Critical couplings of the finite-range well r²(1 − r³)², from Birman–Schwinger traces

In the continuum in three dimensions, H = −∇² − g v(r) (ħ = 1, mass ½), with v(r) = r²(1 − r³)² for r < 1 and v = 0 beyond. Bound states with ℓ = 0 appear at couplings g₁ < g₂ < …. Bound the first two from the sums Tₙ = Σⱼ gⱼ⁻ⁿ, then repeat for ℓ = 1 and for ℓ = 2.

Bounds are rounded outwards (lower ones down, upper ones up). Percentages come from the printed numbers.

At zero energy the radial function is f, with f″ + 2f′/r = −g v f and f(0) = 1. It joins 1/r at r = 1 when the Jost function D(g) = f(1) + f′(1) vanishes. In f = Σ(−g)ⁿfₙ, with f₀ = 1, the step from v fₙ to fₙ₊₁ turns r^p into r^(p+2)/((p + 2)(p + 3)). With D = Σ(−g)ⁿdₙ, so that dₙ₊₁ = ∫₀¹ r v fₙ dr:

v f₀ = r² − 2r⁵ + r⁸
f₁ = r⁴/20 − r⁷/28 + r¹⁰/110
d₁ = 1/4 − 2/7 + 1/10 = 9/140 ≈ 0.06428571
v f₁ = r⁶/20 − 19r⁹/140 + 201r¹²/1540 − 83r¹⁵/1540 + r¹⁸/110
f₂ = r⁸/1440 − 19r¹¹/18480 + 67r¹⁴/107800 − 83r¹⁷/471240 + r²⁰/46200
d₂ = 1/160 − 19/1540 + 201/21560 − 83/26180 + 1/2200 = 3807/7330400 ≈ 0.0005193441
d₃ ≈ 1.614334×10⁻⁶, d₄ ≈ 2.651149×10⁻⁹

Decimals are shown rounded, and later steps use unrounded values. D is the determinant Π(1 − g/gⱼ) of a positive kernel, so T₁ = d₁, T₂ = d₁T₁ − 2d₂, and so on by Newton's identities:

T₂ = 81/19600 − 3807/3665200 = 81/26180 ≈ 0.003093965
T₃ = 729/3665200 − 34263/1026256000 + 402583/83126736000 = 17/99792 ≈ 0.0001703543
T₄ ≈ 0.00001095135 − 1.606832×10⁻⁶ + 1.037786×10⁻⁷ − 1.060460×10⁻⁸ ≈ 9.437692×10⁻⁶

Positivity means Tₙ^(−1/n) < g₁ < Tₙ₋₁/Tₙ. By Bonferroni's inequalities, the first zero of D cut off at order n is a lower bound for odd n and an upper one for even n. A validated node count gives 18.042122 < g₁ < 18.042123, and brackets give each printed bound's relative error, from the middle of that interval.

n | Tₙ^(−1/n) | Tₙ₋₁/Tₙ | zero at order n
1 | 15.5 (14%) | none | 15.5 (14%)
2 | 17.978 (0.36%) | 20.8 (15%) | 18.25 (1.2%)
3 | 18.0391 (0.017%) | 18.17 (0.71%) | 18.0362 (0.033%)
4 | 18.04195 (0.00096%) | 18.0505 (0.046%) | 18.04224 (0.00065%)

Four traces also define a 2×2 Ritz problem, (T₁ − gT₂)(T₃ − gT₄) = (T₂ − gT₃)², or g² − 444.1956g + 7690.088 = 0. Its roots G₁ ≈ 18.0455 and G₂ ≈ 426.15 give g₁ ≤ 18.0455, 2.5 times closer than T₃/T₄, and g₂ ≤ 427. Taking G₂⁻⁴ ≈ 3.03×10⁻¹¹ out of T₄ gives g₁ ≥ 18.04196, barely above 18.04195. Taking G₁⁻² ≈ 0.0030709 out of T₂ gives g₂ ≥ 208, which is 10% below the node count's g₂ ≈ 231.32.

For ℓ = 1, the divisor is (p + 2)(p + 5) and D = f(1) + f′(1)/3:
v f₀ = r² − 2r⁵ + r⁸
f₁ = r⁴/28 − r⁷/35 + r¹⁰/130
d₁ = 1/12 − 2/21 + 1/30 = 3/140 ≈ 0.02142857
v f₁ = r⁶/28 − r⁹/10 + 183r¹²/1820 − 4r¹⁵/91 + r¹⁸/130
f₂ = r⁸/2464 − r¹¹/1540 + 183r¹⁴/433160 − r¹⁷/7735 + r²⁰/59800
d₂ = 1/672 − 1/330 + 61/25480 − 4/4641 + 1/7800 = 11259/95295200 ≈ 0.0001181487
d₃ ≈ 2.919939×10⁻⁷, d₄ ≈ 4.074767×10⁻¹⁰
T₂ = 9/19600 − 11259/47647600 = 531/2382380 ≈ 0.0002228864
T₃ = 1593/333533200 − 33777/13341328000 + 2419159/2761654896000 ≈ 3.120361×10⁻⁶
T₄ ≈ 6.686488×10⁻⁸ − 2.633372×10⁻⁸ + 6.25701×10⁻⁹ − 1.62991×10⁻⁹ ≈ 4.515826×10⁻⁸
Then g² − 828.5693g + 52317.09 = 0, so 68.599 ≤ g₁ ≤ 68.87 and, from T₂, 288 ≤ g₂ ≤ 760.

For ℓ = 2, the divisor is (p + 2)(p + 7) and D = f(1) + f′(1)/5:
v f₀ = r² − 2r⁵ + r⁸
f₁ = r⁴/36 − r⁷/42 + r¹⁰/150
d₁ = 1/20 − 2/35 + 1/50 = 9/700 ≈ 0.01285714
v f₁ = r⁶/36 − 5r⁹/63 + 517r¹²/6300 − 13r¹⁵/350 + r¹⁸/150
f₂ = r⁸/3744 − 5r¹¹/11088 + 517r¹⁴/1675800 − 13r¹⁷/130900 + r²⁰/75000
d₂ = 1/1440 − 1/693 + 517/441000 − 13/29750 + 1/15000 = 9799/183260000 ≈ 0.00005347048
d₃ ≈ 1.090817×10⁻⁷, d₄ ≈ 1.317767×10⁻¹⁰
T₂ = 81/490000 − 9799/91630000 = 191/3272500 ≈ 0.00005836516
T₃ = 1719/2290750000 − 88191/128282000000 + 1399811279/4277563290000000 ≈ 3.901767×10⁻⁷
T₄ ≈ 5.016557×10⁻⁹ − 3.120813×10⁻⁹ + 1.402479×10⁻⁹ − 5.271070×10⁻¹⁰ ≈ 2.771116×10⁻⁹
Then g² − 1353.427g + 169502.3 = 0, so 137.83 ≤ g₁ ≤ 139.7 and, from T₂, 375 ≤ g₂ ≤ 1214.

In these two cases node counts give g₁ ≈ 68.626 and 138.08, and g₂ ≈ 345.54 and 477.53, so g₂/g₁ goes from 12.8 to 5.04 and 3.46. Bargmann's 1/T₁ now falls short of g₁ by 32% and 44%, and T₂^(−1/2) by 2.4% and 5.2%. Since 139.7 < 208, the first ℓ = 2 level binds before the second ℓ = 0 level.